Weighted clusters for a compass–Γ-type model on the pyrochlore lattice, K = −1, Γ = 0.2

Spins 1/2 with Pauli matrices σ = (X, Y, Z) sit on the infinite pyrochlore lattice (corner-sharing tetrahedra). Its 3D cell has four sites (A1 to A4), and A2(0,0,−1) is A2 shifted by (0,0,−1) cells. Each cell's twelve bonds are equivalent, with K = −1: x-bonds A1–A2, A1–A3, A1–A4, A2–A3, A2–A4, A3–A4; y-bonds A1–A2(0,0,−1), A1–A3(1,0,0), A1–A4(0,1,0), A2–A3(1,0,1), A2–A4(0,1,1), A3–A4(−1,1,0).
H = Σ K σᵞᵢσᵞⱼ + Γ Σ (σᵅᵢσᵝⱼ + σᵝᵢσᵅⱼ) counts each bond once, with Γ = 0.2. Here γ is the bond's own axis, and α and β are the other two. Bound the ground-state energy per site, e.

Bounds are rounded outwards (lower ones down, upper ones up). Unless stated otherwise, gaps and percentages come from the printed numbers.

Let k be the mean of ⟨σᵞσᵞ⟩ over the bonds and g that of ⟨σᵅσᵝ + σᵝσᵅ⟩ over the bonds. Then e = −3k + 0.6 g. A symmetry that permutes the bonds' axes permutes X, Y and Z with them, by a rotation that includes time reversal if the permutation is odd. One bond is diagonal in Bell states, with levels 1, 1, −1.4, −0.6. Term by term, e ≥ −3 × 1.4 = −4.2000.

Any state bounds e from above. These repeat a unit along the given cell vectors, perhaps with commuting or disjoint gates on top, so that interval arithmetic can evaluate them on the infinite lattice.
optimized unit | repeated by | e ≤
four unentangled spins | (1,0,0) (0,1,0) (0,0,1) | −1.6116
four spins with 12 commuting gates exp(−iθSᶻSᶻ), one a bond, in local axes | (1,0,0) (0,1,0) (0,0,1) | −1.7827
one 16-site cluster | (1,1,1) (1,−1,1) (1,−1,−1) | −1.8070
one 16-site cluster joined by three 4-site gates | (1,1,1) (1,−1,1) (1,−1,−1) | −1.8707

For Anderson's cluster bound, spread one cell's total couplings, −12 for k and 2.4 for g, over the matching terms in a cluster, to make an operator W. Averaged over its symmetry copies, ⟨W⟩ = 4e in the ground state, so e ≥ λ/4 for its lowest eigenvalue λ. The weights can be tuned, and other terms added with weights that cancel over equivalent places, since neither changes that average. These are five of 30 clusters tried with tuned weights, each the best trade-off of bound and simplicity in its size range, except II, picked as a weaker contrast:
I, a triangle with two of its ten neighbours: A1, A2, A4, A1(0,0,1), A4(0,1,1)
II, a hexagon: A1, A2, A3(1,0,1), A1(1,0,1), A2(1,0,0), A3(1,0,0)
III, A1 with its six neighbours: A1, A2, A3, A4, A2(0,0,−1), A3(1,0,0), A4(0,1,0)
IV, A1 with its six neighbours and one further site: A1, A2(0,0,−1), A3(1,0,0), A4(0,1,0), A2, A3, A4, A1(0,0,−1)
V, a triangle with eight of its ten neighbours: A1, A2, A4, A3, A3(1,0,1), A1(0,0,1), A4(0,1,1), A3(1,0,0), A3(1,−1,0), A1(0,−1,0), A4(0,1,0)

The table has certified lower bounds on e, with the number of free weights in brackets. The gap is from a row's best bound to the best trial state's energy, relative to that energy's magnitude, 1.8707.
cluster | sites | bonds | equal weights | tuned weights | added pair terms | added four-site terms | gap | seconds
I | 5 | 6 | −2.6914 | −2.3144 (2) | −2.1512 (10) | none free | 15% | 0.2
II | 6 | 6 | −2.6248 | none free | none free | none free | 40% | <0.1
III | 7 | 12 | −2.6644 | −2.1609 (2) | −1.9670 (10) | −1.9591 (25) | 4.7% | 0.7
IV | 8 | 13 | −2.5866 | −2.1383 (16) | −1.9633 (131) | not run | 5.0% | 12
V | 11 | 18 | −2.4852 | −2.0666 (20) | not run | not run | 10% | 12
On III, tuned weights close 63% of the gap from −2.6644, added pair terms 24% and added four-site terms 1.0%. The 5 sites of I beat the 6 of II by 0.4736.

Number the sites of IV from 1 to 8. Each row's terms share its weight evenly.
for | terms | equal weight | mean in a ground state of that W | tuned weight
k | 1–2 | −12/13 | 0.605 | −2
k | 1–3, 1–4 | −24/13 | 0.654 | −4.79
k | 1–5 | −12/13 | 0.713 | −2.27
k | 1–6, 1–7 | −24/13 | 0.713 | −4.54
k | 2–3, 2–4 | −24/13 | 0.843 | −0.29
k | 2–8 | −12/13 | 0.494 | −1.01
k | 3–4 | −12/13 | 0.968 | 1.07
k | 5–6, 5–7 | −24/13 | 0.953 | 1.22
k | 6–7 | −12/13 | 0.953 | 0.61
g | 1–2 | 12/65 | −0.200 | 0.75
g | 1–3, 1–4 | 24/65 | −0.221 | 0.43
g | 1–5 | 12/65 | −0.341 | 0.22
g | 1–6, 1–7 | 24/65 | −0.341 | 0.44
g | 2–3, 2–4 | 24/65 | −0.267 | 0.11
g | 2–8 | 12/65 | −1.443 | 0
g | 3–4 | 12/65 | −0.861 | 0.24
g | 5–6, 5–7 | 24/65 | −0.417 | 0.14
g | 6–7 | 12/65 | −0.417 | 0.07
Equal weights let k be 0.494 on 2–8 but 0.968 on the equivalent 3–4. Tuning gives these two terms the weights −1.0 and 1.1, and both means become 0.583 in a mixture of the tuned W's lowest states. With these rounded weights, interval Cholesky factorization proves W ≥ −8.5529, so e ≥ −2.1383.

That optimum still tells apart operators that the lattice makes equivalent. Added terms equalize the sets (a), (b) and (c) in turn, each the best of up to four tried, using 21 of the 115 further free weights.
set | added terms | mean just before its turn | weight
(a) | Z₁Z₂ | −0.038 | −0.149
(a) | Z₁Z₃, Z₁Z₄ | 0.005 | −0.133
(a) | Z₁Z₅ | −0.003 | −0.162
(a) | Z₁Z₆, Z₁Z₇ | −0.003 | −0.453
(a) | Z₂Z₃, Z₂Z₄ | 0.204 | 0.426
(a) | Z₂Z₈ | 0.090 | −0.165
(a) | Z₃Z₄ | 0.307 | 0.164
(a) | Z₅Z₆, Z₅Z₇ | 0.368 | 0.338
(a) | Z₆Z₇ | 0.368 | 0.134
(b) | X₁X₂ | 0.211 | −0.058
(b) | X₁X₃, X₁X₄ | 0.217 | −0.027
(b) | Y₁Y₅ | 0.211 | −0.091
(b) | Y₁Y₆, Y₁Y₇ | 0.213 | −0.233
(b) | X₂X₃, X₂X₄ | 0.360 | 0.311
(b) | Y₂Y₈ | 0.005 | −0.163
(b) | X₃X₄ | 0.355 | 0.007
(b) | Y₅Y₆, Y₅Y₇ | 0.390 | 0.169
(b) | Y₆Y₇ | 0.393 | 0.085
(c) | Y₁Z₈ | −0.178 | 0.091
(c) | Z₁X₈ | −0.126 | 1.002
(c) | Y₂Z₅ | −0.286 | −0.166
(c) | Z₂X₅ | −0.256 | −0.091
(c) | Y₃Z₆, Y₄Z₇ | −0.317 | −0.396
(c) | Z₃X₆, Z₄X₇ | −0.326 | −0.44
The 18 earlier weights are now −2.76, −5.073, −2.558, −5.35, 1.259, −0.242, 0.684, 1.373, 0.667, 0.343, 0.782, 0.357, 0.701, 0.099, −0.001, 0.076, 0.032, 0.011. With this rounding, W ≥ −8.1480, so e ≥ −2.0370, a gain of 0.1013. With unrounded weights, the three steps bring 70%, 8% and 22% of the gain. The table's −1.9633 comes from a separate certificate, with all 131 free weights tuned to seven decimals.

The best lower bound is the table's entry for III with added four-site terms, whose certificate isn't printed. So −1.9591 ≤ e ≤ −1.8707, which is 0.2591 to 0.3475 below the unentangled state's −1.6116. Diagonalizing 16 sites with periods (1,1,1) (1,−1,1) (1,−1,−1) gives an uncertified −1.8794.
uncertified mean | optimum of cluster III | best trial state | difference × coefficient in e
k | 0.5506 | 0.5127 | 0.1137
g | −0.5120 | −0.5545 | −0.0255
The last column adds up to 0.0882, which differs from cluster III's gap of 0.0884 owing to rounding.

Retuning cluster IV, without added terms, at other values of Γ gives these bounds, beside its uncertified means:
Γ | e ≥ | k | g
−0.4 | −2.5482 | 0.56 | 0.71
−0.2 | −2.1383 | 0.58 | 0.65
0 | −1.7961 | 0.60 | −0.0002
0.4 | −2.5482 | 0.56 | −0.71
0.6 | −2.9919 | 0.54 | −0.76
1 | −3.9451 | 0.49 | −0.83
Used as a trial state at another Γ, the original ground state has energy e + (3g)(Γ − 0.2), which can't be below that row's bound. Since e ≤ −1.8707, Γ = 1 gives g ≥ (−3.9451 + 1.8707)/2.4 ≥ −0.865 and Γ = 0 gives g ≤ (−1.7961 + 1.8707)/(−0.6) ≤ −0.124.